Local energies for atoms coupled to cavities on a graph of six sites and eight bonds

The bonds ⟨ij⟩ are 1–2, 1–3, 2–4, 3–4, 3–5, 3–6, 4–5, 4–6. N bosonic excitations hop by −Σ t(bᵢ†bⱼ + bⱼ†bᵢ). On sites 1, 2, 5 and 6 a two-level atom holds at most one, at energy δ, and elsewhere a cavity holds any number, at energy 0. Enclose the lowest eigenvalue E₀ for
  (a) N = 3; t = 1; δ = 1
  (b) N = 3; t = 3; δ = 1

Bounds are rounded outwards (lower ones down, upper ones up). Percentages come from the rounded numbers as printed.

(a) Use the symmetric wavefunction ψ of the N positions, labelled by the sites' occupations. A hop from a site with n bosons then carries a factor n. No off-diagonal element is positive, so by Perron–Frobenius some ground state is nonnegative and has every symmetry. Up to the site permutations (5 6) and (1 2)(3 4), the amplitudes (with their weights) are ψ₁ on 111000 (12), ψ₂ on 110010 (12), ψ₃ on 102000 (6), ψ₄ on 101100 (12), ψ₅ on 101010 (24), ψ₆ on 100200 (6), ψ₇ on 100110 (24), ψ₈ on 100011 (12), ψ₉ on 003000 (2), ψ₁₀ on 002100 (6), ψ₁₁ on 002010 (12), ψ₁₂ on 001110 (12), ψ₁₃ on 001011 (12). The weight w counts the configurations that share an amplitude, times N!/Π nᵢ!. H is symmetric for the squared norm Σ wψ², and ⟨H⟩ = Σ wψ(Hψ)/Σ wψ². On the amplitudes, H acts as
  (Hψ)₁ = ψ₁ − 2ψ₂ − ψ₄ − ψ₆
  (Hψ)₂ = −2ψ₁ + 3ψ₂ − 2ψ₇
  (Hψ)₃ = ψ₃ − 2ψ₄ − 4ψ₅ − ψ₆ − ψ₉
  (Hψ)₄ = −ψ₁ − ψ₃ − 2ψ₅ − ψ₆ − 2ψ₇ − ψ₁₀
  (Hψ)₅ = −ψ₃ − ψ₄ + 2ψ₅ − 2ψ₇ − ψ₈ − ψ₁₁
  (Hψ)₆ = −2ψ₁ − ψ₃ − 2ψ₄ + ψ₆ − 4ψ₇ − ψ₁₀
  (Hψ)₇ = −ψ₂ − ψ₄ − 2ψ₅ − ψ₆ + 2ψ₇ − ψ₈ − ψ₁₂
  (Hψ)₈ = −2ψ₅ − 2ψ₇ + 2ψ₈ − ψ₁₃
  (Hψ)₉ = −3ψ₃ − 3ψ₁₀ − 6ψ₁₁
  (Hψ)₁₀ = −2ψ₄ − ψ₆ − ψ₉ − 2ψ₁₀ − 2ψ₁₁ − 4ψ₁₂
  (Hψ)₁₁ = −2ψ₅ − ψ₉ − ψ₁₀ + ψ₁₁ − 2ψ₁₂ − 2ψ₁₃
  (Hψ)₁₂ = −2ψ₇ − 2ψ₁₀ − 2ψ₁₁ + ψ₁₂ − 2ψ₁₃
  (Hψ)₁₃ = −ψ₈ − 2ψ₁₁ − 2ψ₁₂ + ψ₁₃
The row sums are −3, −1, −7, −8, −4, −9, −5, −3, −12, −12, −7, −7, −4, so E₀ ≥ −12 (Gershgorin).

For any positive ψ, the lowest level is a weighted average of the entry-by-entry ratios Hψ/ψ, as the overlap of ψ with that nonnegative ground state shows. So the least ratio is a lower bound (Barta), while ⟨H⟩ is an upper bound. ψ = (1, 1, 3, 3, 2, 3, 2, 2, 6, 6, 3, 3, 2) gives Hψ = (−7, −3, −20, −21, −11, −22, −12, −6, −45, −45, −23, −23, −12), with ratios of about −7, −3, −6.67, −7, −5.5, −7.33, −6, −3, −7.5, −7.5, −7.67, −7.67, −6. The least gives E₀ ≥ −23/3 ≥ −7.6667, and ⟨H⟩ = (−84 − 36 − 360 − 756 − 528 − 396 − 576 − 144 − 540 − 1620 − 828 − 828 − 288)/(12 + 12 + 54 + 108 + 96 + 54 + 96 + 48 + 72 + 216 + 108 + 108 + 48) = −291/43 ≤ −6.7674.

ψ = (2, 1, 6, 6, 3, 6, 3, 2, 14, 14, 7, 7, 4) gives Hψ = (−12, −7, −38, −40, −21, −42, −22, −12, −102, −102, −49, −49, −26), with ratios of about −6, −7, −6.33, −6.67, −7, −7, −7.33, −6, −7.29, −7.29, −7, −7, −6.5. The least gives E₀ ≥ −22/3 ≥ −7.3334, and ⟨H⟩ = (−288 − 84 − 1368 − 2880 − 1512 − 1512 − 1584 − 288 − 2856 − 8568 − 4116 − 4116 − 1248)/(48 + 12 + 216 + 432 + 216 + 216 + 216 + 48 + 392 + 1176 + 588 + 588 + 192) = −1521/217 ≤ −7.0092.

Hence −7.3334 ≤ E₀ ≤ −7.0092, a gap of 4.6% of the trial energy's depth below the best unsymmetrized configuration (at 0). Numerically (uncertified) E₀ ≈ −7.0254, so the lower bound has 95% of the slack.

(b) Now
  (Hψ)₁ = −ψ₁ − 6ψ₂ − 3ψ₄ − 3ψ₆
  (Hψ)₂ = −6ψ₁ + 3ψ₂ − 6ψ₇
  (Hψ)₃ = ψ₃ − 6ψ₄ − 12ψ₅ − 3ψ₆ − 3ψ₉
  (Hψ)₄ = −3ψ₁ − 3ψ₃ − 2ψ₄ − 6ψ₅ − 3ψ₆ − 6ψ₇ − 3ψ₁₀
  (Hψ)₅ = −3ψ₃ − 3ψ₄ + 2ψ₅ − 6ψ₇ − 3ψ₈ − 3ψ₁₁
  (Hψ)₆ = −6ψ₁ − 3ψ₃ − 6ψ₄ + ψ₆ − 12ψ₇ − 3ψ₁₀
  (Hψ)₇ = −3ψ₂ − 3ψ₄ − 6ψ₅ − 3ψ₆ + 2ψ₇ − 3ψ₈ − 3ψ₁₂
  (Hψ)₈ = −6ψ₅ − 6ψ₇ − 3ψ₁₃
  (Hψ)₉ = −9ψ₃ − 9ψ₁₀ − 18ψ₁₁
  (Hψ)₁₀ = −6ψ₄ − 3ψ₆ − 3ψ₉ − 6ψ₁₀ − 6ψ₁₁ − 12ψ₁₂
  (Hψ)₁₁ = −6ψ₅ − 3ψ₉ − 3ψ₁₀ + ψ₁₁ − 6ψ₁₂ − 6ψ₁₃
  (Hψ)₁₂ = −6ψ₇ − 6ψ₁₀ − 6ψ₁₁ + ψ₁₂ − 6ψ₁₃
  (Hψ)₁₃ = −3ψ₈ − 6ψ₁₁ − 6ψ₁₂ − ψ₁₃
The row sums are −13, −9, −23, −26, −16, −29, −19, −15, −36, −36, −23, −23, −16, so E₀ ≥ −36.

ψ = (1, 1, 3, 3, 2, 3, 2, 2, 6, 6, 3, 3, 2) gives Hψ = (−25, −15, −66, −69, −41, −72, −44, −30, −135, −135, −75, −75, −44), with ratios −25, −15, −22, −23, −20.5, −24, −22, −15, −22.5, −22.5, −25, −25, −22. The least gives E₀ ≥ −25, and ⟨H⟩ = (−300 − 180 − 1188 − 2484 − 1968 − 1296 − 2112 − 720 − 1620 − 4860 − 2700 − 2700 − 1056)/(12 + 12 + 54 + 108 + 96 + 54 + 96 + 48 + 72 + 216 + 108 + 108 + 48) = −966/43 ≤ −22.4651.

ψ = (4, 3, 10, 10, 6, 11, 6, 4, 20, 20, 11, 11, 7) gives Hψ = (−85, −51, −215, −227, −129, −235, −141, −93, −468, −471, −253, −253, −151), with ratios of about −21.25, −17, −21.5, −22.7, −21.5, −21.36, −23.5, −23.25, −23.4, −23.55, −23, −23, −21.57. The least gives E₀ ≥ −23.55, and ⟨H⟩ = (−4080 − 1836 − 12900 − 27240 − 18576 − 15510 − 20304 − 4464 − 18720 − 56520 − 33396 − 33396 − 12684)/(192 + 108 + 600 + 1200 + 864 + 726 + 864 + 192 + 800 + 2400 + 1452 + 1452 + 588) ≤ −22.6985.

Hence −23.55 ≤ E₀ ≤ −22.6985, a gap of 3.8% of the trial energy's depth below the best unsymmetrized configuration (at 0). Numerically E₀ ≈ −22.7543, so the lower bound has 93% of the slack.